Raising a lower bound a few pairs of Majorana operators at a time: 2 electrons in 2 orbitals of thioacrolein with its H5–C1–C2–C3 dihedral at 100°

Thioacrolein (C₃H₄S, SMILES C=CC=S, with its heavy atoms numbered from the left), turned about its C1–C2 bond so that the dihedral H5–C1–C2–C3 is 100° (from 180°). Bond lengths in Å: C2–C3 1.43; C3–S 1.63. We keep 2 electrons in 2 localized RHF/cc-pVDZ orbitals, and freeze the other 36. Filled in the mean field: 1 = π(C3–S). Empty: 2 = π*(C2–C3–S).

Let a_p and b_p remove an up and a down electron from orbital p, and E_pq = a_p†a_q + b_p†b_q. Then H = Σ h_pq E_pq + ½ Σ (pq|rs) (E_pq E_rs − δ_qr E_ps) is defined by these rounded integrals, with h_pq = h_qp and (pq|rs) = (qp|rs) = (rs|pq). Any others are set to zero. That can drop small repulsion integrals, apart from their mean field, which we add to h. With that and the rounding, this H is only a model of the active space. Energies are in millihartree.
h11 = −753, h22 = −426, h12 = −22
(11|11) = 385, (11|22) = 359, (22|22) = 447
(12|12) = 88
(11|12) = 22, (22|12) = −64

Number the spin orbitals so that c_p = a_p and c_(p+2) = b_p. Take the Majorana operators x_j = c_j† + c_j and w_j = c_j† − c_j, the second without its usual factor of i, to keep everything real. They all anticommute, and x_j† = x_j, w_j† = −w_j, x_j² = 1 and w_j² = −1. The occupation of spin orbital j is (1 − x_j w_j)/2. Then H is the average of this sum and its image under the exchange of up and down, j ↔ j + 2:
−656 + 245.5 x1w1 + 43 x1w2 − 43 w1x2 − 112.5 x2w2 + 135.5 x1w1x2w2 + 96.25 x1w1x3w3 + 11 x1w2x3w3 − 11 w1x2x3w3 + 179.5 x1w1x4w4 + 22 x1w2x3w4 − 44 x1w2w3x4 − 32 x1w2x4w4 + 22 w1x2w3x4 + 32 w1x2x4w4 + 111.75 x2w2x4w4

E₀ is the lowest energy of this finite-basis H for N↑ = 1 up and N↓ = 1 down electrons. ⟨H⟩ is linear in the moments, the expectation values of products of Majorana operators. As H is real, we can take the state to be real. Then products that are minus their own adjoint have moment zero, and so do those that change N↑ by an odd number. We also average the state over the exchange, so that images have the same moment. Minimizing ⟨H⟩ over all values of the moments that meet a chosen set of necessary conditions is a semidefinite program, and gives a lower bound (the moment or sum-of-squares hierarchy, or bootstrap).

The conditions that we impose are:
- Box bounds: every moment is within ±1.
- The square O†O has ⟨O†O⟩ ≥ 0 for every real combination O of the operators in a chosen basis, so that their moment matrix ⟨A†B⟩ is positive semidefinite. The basis can hold 1 and any product of two Majorana operators. The matrix has two blocks: mixed, for those that change N↑ by one, and same-spin, for the others. A moment enters the program when it first appears in H or in a condition, so a larger basis can bring new unknowns. So we test a candidate on the known part of its matrix, leaving out the operators whose products with it are new moments.
- Sum rules: ⟨(2N↑ − 2)P⟩ = ⟨(2N↓ − 2)P⟩ = 0 for every operator P that the basis can hold, where 2N↑ = 2 − x1w1 − x2w2 and 2N↓ = 2 − x3w3 − x4w4.

This H is small enough to diagonalize, so we do that first. To make a trial state, we take the main kets of the exact lowest state, and optimize and round their amplitudes. This trial state, which we don't normalize, gives an upper bound. Its kets give the occupations of the spin orbitals, whose creators stand in that order.
ψ = 100|1010⟩ − 13|0101⟩ − 3|0110⟩ − 3|1001⟩
Its energy is U ≈ −1132.211, and its correlation energy, counted from its first ket, is 11.2. By the gap we mean U minus the lower bound, and by a gain or loss a rise or fall of the lower bound. We also use E₀ to judge our progress and decide when to stop.

We start with these operators in the basis:
Block same-spin: 1, x1w1, x2w2, x3w3, x4w4
The bound is then −1381.0.

At each step we look for single operators or small groups that would rule out the current minimizer, and shortlist them, mainly by cheap estimates that use ψ. We try each candidate by solving again, and keep the one that raises the bound most per operator. Those that we show or work through are picked afterwards: the winner, and a sample that favours large gains and violations. Choices are made before rounding, and ties or very near ties are broken arbitrarily. Gains, losses and computed bounds follow from the rounded gaps, so a very small gain or loss shows as zero. Moments, matrix entries, weights and other diagnostics are each rounded from unrounded values, so they can disagree in the last digits, or show as zero when small. Numbers are computed in floating point unless they are called proved. Proved bounds are rounded outwards, and the windows between them come from the printed numbers, as do percentages. By the minimizer we mean the optimal moments, taken near their analytic centre if they aren't unique.

The dual solution is a certificate: it writes ⟨H⟩ as the bound plus nonnegative terms, such as weighted squares. A term's slack is its value in ψ, so the slacks add up to the gap and show where the bound, or ψ, falls short. In a tight certificate, an operator's square can therefore have a large weight only if the operator nearly annihilates ψ. A certificate's split into squares isn't unique, so squares that we quote in different places can come from different splits.

Step 1. The gap is 248.8. We try 22 candidates.
Terms with most slack, taking at most one from each block: 43(1 + ⟨x1w2⟩) has 45; 43(1 − ⟨w1x2⟩) has 45; 44(1 − ⟨x1w2w3x4⟩) has 33.
The off-diagonal moments that lower the minimizer's energy most, relative to ψ, are ⟨x1w2⟩ = −1 (0.05 in ψ; coefficient 43 in ⟨H⟩, counting every term with this moment), ⟨w1x2⟩ = 1 (−0.05 in ψ; coefficient −43 in ⟨H⟩) and ⟨x1w2w3x4⟩ = 1 (0.25 in ψ; coefficient −44 in ⟨H⟩).
As a check, we then solve for each operator not yet in block same-spin, with these gains: x1x2 → 73.9; x1w2 → 118.8; w1x2 → 118.8; w1w2 → 73.9; x3x4 → 73.9; x3w4 → 118.8; w3x4 → 118.8; w3w4 → 73.9.
The best of these is also the best of our candidates. We keep x1w2.

Step 2. The gap is 130.0. We try 22 candidates, and show 10.
(a) The minimizer has ⟨w1x2x3w3⟩ = 1 (0.07 in ψ; coefficient −11 in ⟨H⟩), ⟨x1w2w3x4⟩ = 1 (0.25 in ψ; coefficient −44 in ⟨H⟩), ⟨x1w1⟩ = −0.97, ⟨x1w2⟩ = −0.23 and ⟨w1x2⟩ = 0.23. For O = x1w1 − w3x4 + 0.7 x1w2 + 0.7,
⟨O†O⟩ = 2.98 − 2⟨w1x2x3w3⟩ + 1.4⟨x1w1⟩ − 1.4⟨x1w2w3x4⟩ − 1.4⟨w1x2⟩ + 0.98⟨x1w2⟩ = 2.98 − 2.00 − 1.36 − 1.40 − 0.32 − 0.23 = −2.33, against 1.3 in ψ.
Adding w3x4 would constrain ⟨x1w2w3x4⟩, ⟨w1x2x3w3⟩ and ⟨w1x2x4w4⟩, whose box-bound terms have slack 33 + 20 + 20 = 73. It gains 45.1.
(b) For O = x3w3 − 0.8 w1x2 + 0.8,
⟨O†O⟩ = 2.28 − 1.6⟨w1x2x3w3⟩ + 1.6⟨x1w1⟩ − 1.28⟨w1x2⟩ = 2.28 − 1.60 − 1.55 − 0.29 = −1.16, against 0.70 in ψ.
Adding w1x2 would constrain ⟨w1x2x3w3⟩ and ⟨w1x2x4w4⟩, whose box-bound terms have slack 20 + 20 = 40. It gains 40.8.
Gains from other candidates: x1x2 → 7.0; w1w2 → 7.0; x3x4 → 4.6; x1x3, x1w3 and w2x4 → 31.3; x1w3, w1w3 and w1x4 → 40.7; x1x4, x1w4 and w2x3 → 16.3; x1x4, w1x4 and w2w3 → 31.3; x1x4, x2w3 and w2w3 → 31.3.
We keep w3x4. The new certificate has w3x4 in the square of w3x4 − 0.9 x1w2 + 0.88 x2w2 − 0.88 + …, with weight 24, and its cross terms with w3x4 supply all of the coefficient −43 of ⟨w1x2⟩ in ⟨H⟩.

In tables, O combines the new operators, and perhaps some already in the basis, so that its square has a negative average at the minimizer.

Step 3. The gap is 84.9. We try 22 candidates, and show 9.
Terms with most slack: the square of x1w2 − w3x4 − 0.94 x2w2 + 1.48 + … with weight 22 has 42; 22(1 + ⟨x1w2x3w4⟩) has 16; 22(1 + ⟨w1x2w3x4⟩) has 16.
Off the diagonal, the energy is lowered most by ⟨x1w2w3x4⟩ = 0.93 (0.25 in ψ; coefficient −44 in ⟨H⟩), ⟨x1w2x3w4⟩ = −1 (−0.25 in ψ; coefficient 22 in ⟨H⟩), ⟨w1x2w3x4⟩ = −1 (−0.25 in ψ; coefficient 22 in ⟨H⟩) and ⟨x1w2x4w4⟩ = 0.36 (0.07 in ψ; coefficient −32 in ⟨H⟩).
The minimizer has ⟨x1w2w3x4⟩ = 0.93 (0.25 in ψ; coefficient −44 in ⟨H⟩) and ⟨x2w2⟩ = 0.98. For O = x1w2 − 0.7 x1x2 − 0.7 w3x4,
⟨O†O⟩ = 1.98 − 1.4⟨x2w2⟩ − 1.4⟨x1w2w3x4⟩ = 1.98 − 1.37 − 1.30 = −0.69, against 0.27 in ψ.
Adding x1x2 gains 45.2.
Other candidates:
add | O | ⟨O†O⟩ | in ψ | gain
w1x2, x3x4, x3w4 | w1x2 + x3x4 + 0.8 w3x4 − 0.7 x3w4 | −1.6 | 0.59 | 80.7
w1w2 | x1w2 + 0.7 w1w2 − 0.7 w3x4 | −0.70 | 0.27 | 45.2
x3x4 | w3x4 − 0.7 x1w2 + 0.7 x3x4 | −0.70 | 0.27 | 45.2
x3x4, x3w4, w3w4 | x3w4 + 0.7 x1w2 − 0.4 x3x4 + 0.4 w3w4 | −0.84 | 0.23 | 65.2
w3w4 | w3x4 − 0.7 x1w2 − 0.7 w3w4 | −0.70 | 0.27 | 45.2
x1x3, x2w4, w2w4 | w2w4 + 0.7 x1x3 − 0.7 x2w4 | −0.80 | 0.27 | 17.5
x1w4, x2x3, w2x3 | w2x3 + 0.7 x1w4 − 0.7 x2x3 | −0.80 | 0.27 | 17.5
w1w3, x2x4, w2x4 | x2x4 + 0.7 w1w3 − 0.7 w2x4 | −0.80 | 0.27 | 17.5
We keep x1x2. To see why x1x2 and x1w2 go together, note that x1x2|1010⟩ = x1w2|1010⟩. So this ket of ψ is annihilated by x1x2 − x1w2. Its square averages to 0.070 in ψ, against 1.0 for x1x2 alone. The new certificate has x1x2 in the square of x1w2 − 0.99 x1x2 − 0.9 x2w2 + 1.13 + …, with weight 76.

Step 4. The gap is 39.7. We try 22 candidates, and show 10.
(a) The minimizer has ⟨w1x2w3x4⟩ = −1 (−0.25 in ψ; coefficient 22 in ⟨H⟩) and ⟨x1w1⟩ = −0.97. For O = w1x2 + 0.7 x1x2 + 0.7 w3x4,
⟨O†O⟩ = 1.98 + 1.4⟨x1w1⟩ + 1.4⟨w1x2w3x4⟩ = 1.98 − 1.36 − 1.40 = −0.78, against 0.27 in ψ.
Adding w1x2 would constrain ⟨w1x2w3x4⟩, whose box-bound term has slack 16.4. It gains 20.0.
(b) The minimizer has ⟨x2w2⟩ = 0.97. For O = x2x4 + 0.7 w1w3 − 0.7 w2x4,
⟨O†O⟩ = 1.98 + 1.4⟨w1x2w3x4⟩ − 1.4⟨x2w2⟩ = 1.98 − 1.40 − 1.36 = −0.78, against 0.27 in ψ.
Adding w1w3, x2x4 and w2x4 would constrain ⟨w1x2w3x4⟩, whose box-bound term has slack 16.4. They gain 16.2.
Gains from other candidates: w1x2 and x3w4 → 35.5; x3w4 → 20.0; x1x3, x1w3 and w2w4 → 16.2; x1x3, x2w4 and w2w4 → 16.2; x1w3, w1w3 and x2x4 → 16.2; x1x4, w1x4 and x2w3 → 16.2; x1w4, w2x3 and w2w3 → 16.2; w1w3, x2x4 and x2w4 → 16.2.
We keep w1x2. Note that w1x2|1010⟩ = −x1w2|1010⟩. So this ket of ψ is annihilated by w1x2 + x1w2. Its square averages to 0 in ψ, against 1.0 for w1x2 alone. The new certificate has w1x2 in the square of w1x2 + 0.92 x1w2 + 0.08 x1x2 + 0.02 w3x4 + …, with weight 541, and its cross terms with w1x2 supply all of the coefficient 22 of ⟨w1x2w3x4⟩ in ⟨H⟩.

Step 5. The gap is 19.71. We try 21 candidates, and show 6.
Terms with most slack: 22(1 + ⟨x1w2x3w4⟩) has 16.
Off the diagonal, the energy is lowered most by ⟨x1w2x3w4⟩ = −1 (−0.25 in ψ; coefficient 22 in ⟨H⟩), ⟨x1w2⟩ = 0.030 (0.051 in ψ; coefficient 43 in ⟨H⟩) and ⟨w1x2⟩ = −0.030 (−0.051 in ψ; coefficient −43 in ⟨H⟩).
The minimizer has ⟨x1w2x3w4⟩ = −1 (−0.25 in ψ; coefficient 22 in ⟨H⟩) and ⟨x2w2⟩ = 0.97. For O = x1w2 − 0.7 x1x2 + 0.7 x3w4,
⟨O†O⟩ = 1.98 − 1.4⟨x2w2⟩ + 1.4⟨x1w2x3w4⟩ = 1.98 − 1.36 − 1.40 = −0.78, against 0.27 in ψ.
Adding x3w4 would constrain ⟨x1w2x3w4⟩, whose box-bound term has slack 16.4. It gains 15.51.
Other candidates:
add | O | ⟨O†O⟩ | in ψ | gain
x1x3, w1x3, w2w4 | x1x3 + 0.7 w1x3 + 0.7 w2w4 | −0.77 | 0.27 | 15.44
x1x3, w2x4, w2w4 | w2w4 + 0.7 x1x3 − 0.7 w2x4 | −0.77 | 0.27 | 15.44
x1w4, w1w4, w2x3 | x1w4 + 0.7 w1w4 + 0.7 w2x3 | −0.77 | 0.27 | 15.44
x1w4, x2x3, w2x3 | w2x3 + 0.7 x1w4 − 0.7 x2x3 | −0.77 | 0.27 | 15.44
x1w4, w2x3, w2w3 | w2x3 + 0.7 x1w4 + 0.7 w2w3 | −0.77 | 0.27 | 15.44
We keep x3w4. Note that x3w4|1010⟩ = −w3x4|1010⟩. So this ket of ψ is annihilated by x3w4 + w3x4. Its square averages to 0 in ψ, against 1.0 for x3w4 alone. The new certificate has x3w4 in the square of x3w4 + 0.98 w3x4 − 0.05 x1x2 + 0.03 x1w2 + …, with weight 384, and its cross terms with x3w4 supply all of the coefficient 22 of ⟨x1w2x3w4⟩ in ⟨H⟩.

Step 6. The gap is 4.20.
Terms with most slack: the square of x1x2 − 0.52 x1w2 + 0.52 w1x2 − 0.76 + … with weight 79 has 3.8.
Off the diagonal, the energy is lowered most by ⟨x1w2w3x4⟩ = 0.33 (0.25 in ψ; coefficient −44 in ⟨H⟩), ⟨x1w2x3w4⟩ = −0.33 (−0.25 in ψ; coefficient 22 in ⟨H⟩) and ⟨w1x2w3x4⟩ = −0.33 (−0.25 in ψ; coefficient 22 in ⟨H⟩).
We find no single operator or small group that rules out the minimizer.
A larger group can help where its members can't. So when progress is slow, we may also add many of a block's operators at once, and repeatedly drop those that the certificate needs least. Of the groups along the way that are small enough for one step (never over 14) and keep over 15% of the gain that the pruning starts with, we take the one that gains most per operator. Blocks that lack fewer than four operators are left out. A dash means that the operators added gain too little to be worth pruning, or that pruning left no such group.
block | missing operators | gain from all | group left by pruning | its gain | per operator
mixed | 16 | 4.19 | x1x3, w1w3, x2w3, x2x4, w2w3, w2x4, w2w4 | 4.19 | 0.60
We keep x1x3, w1w3, x2w3, x2x4, w2w3, w2x4 and w2w4.

With 12 operators added, the bound is −1132.219 and the gap is 0.008. We stop here, because little is left to gain in this way.

Putting every allowed operator into the basis would leave a gap of 0.008.

For a proof in whole numbers, we take the conditions that we chose, and leave out operators or split blocks wherever that loses little. We then search for whole numbers near their sum-of-squares certificate for 1000⟨H⟩, by lattice reduction and simulated annealing, having found nothing good enough for 40⟨H⟩, 100⟨H⟩ or 400⟨H⟩. Each Gram matrix Z below is given by its lower triangle. It is positive semidefinite, since in Gaussian elimination every pivot is positive, and so Σ Z_AB ⟨A†B⟩ ≥ 0.

x1w2: 11506678
w1x2: 11505346 11504015
x3w4: −9808 −9856 406520
w3x4: −12144 −12192 406481 406443
x4w4: −13724 −13722 39 42 17
Pivots: 11506678, 0.85, 403657, 0.43, 0.14

w2x4: 168537
x2x4: −92562 56021
w2w4: −81446 39528 44580
x1x3: −20141 0 20808 30633
w1w3: −22475 23192 0 −25038 30229
w2w3: 17509 −13701 −4368 7776 −12023 5330
x2w3: −21521 15022 7191 −5169 10469 −4991 4911
Pivots: 168537, 5185, 0.34, 2853, 0.85, 3.7, 0.16

Sum rules: (2N↑ − 2)(−245498 + 24484514 x1w1 + 43000 x1x2 − 146488 x3w3 + 4552 x3w4 + 11000 w3x4 − 32871 x4w4)
Subtract the averages of all these from 1000⟨H⟩. For example, these coefficients of 1000⟨H⟩ split as follows:
⟨x1w2⟩: 43000 = 43000 (sum rules)
⟨w1x2⟩: −43000 = −86000 (mixed) + 43000 (sum rules)
⟨x1w2x3w4⟩: 22000 = −19616 (same-spin) + 41616 (mixed)
⟨x1w2w3x4⟩: −44000 = −44000 (same-spin)
⟨w1x2w3x4⟩: 22000 = −24384 (same-spin) + 46384 (mixed)
The remainder is −335400 + 2⟨x1w1⟩ + 796360⟨x1w1x2w2⟩ − 162⟨x1w1x3w3⟩ + 141⟨x1w1x4w4⟩ − 177⟨x2w2x4w4⟩, which by the box bounds is at least −1132242.
So E₀ ≥ −1132242/1000. The computed bound was −1132.219, so this shorter proof gives up 0.023.

With the trial state, we have proved −1132.242 ≤ E₀ ≤ −1132.211, a window of 0.031, or 0.28% of ψ's correlation energy. Our earlier diagonalization gave E₀ ≈ −1132.219, so the lower bound is off by 0.023 and the upper by 0.008.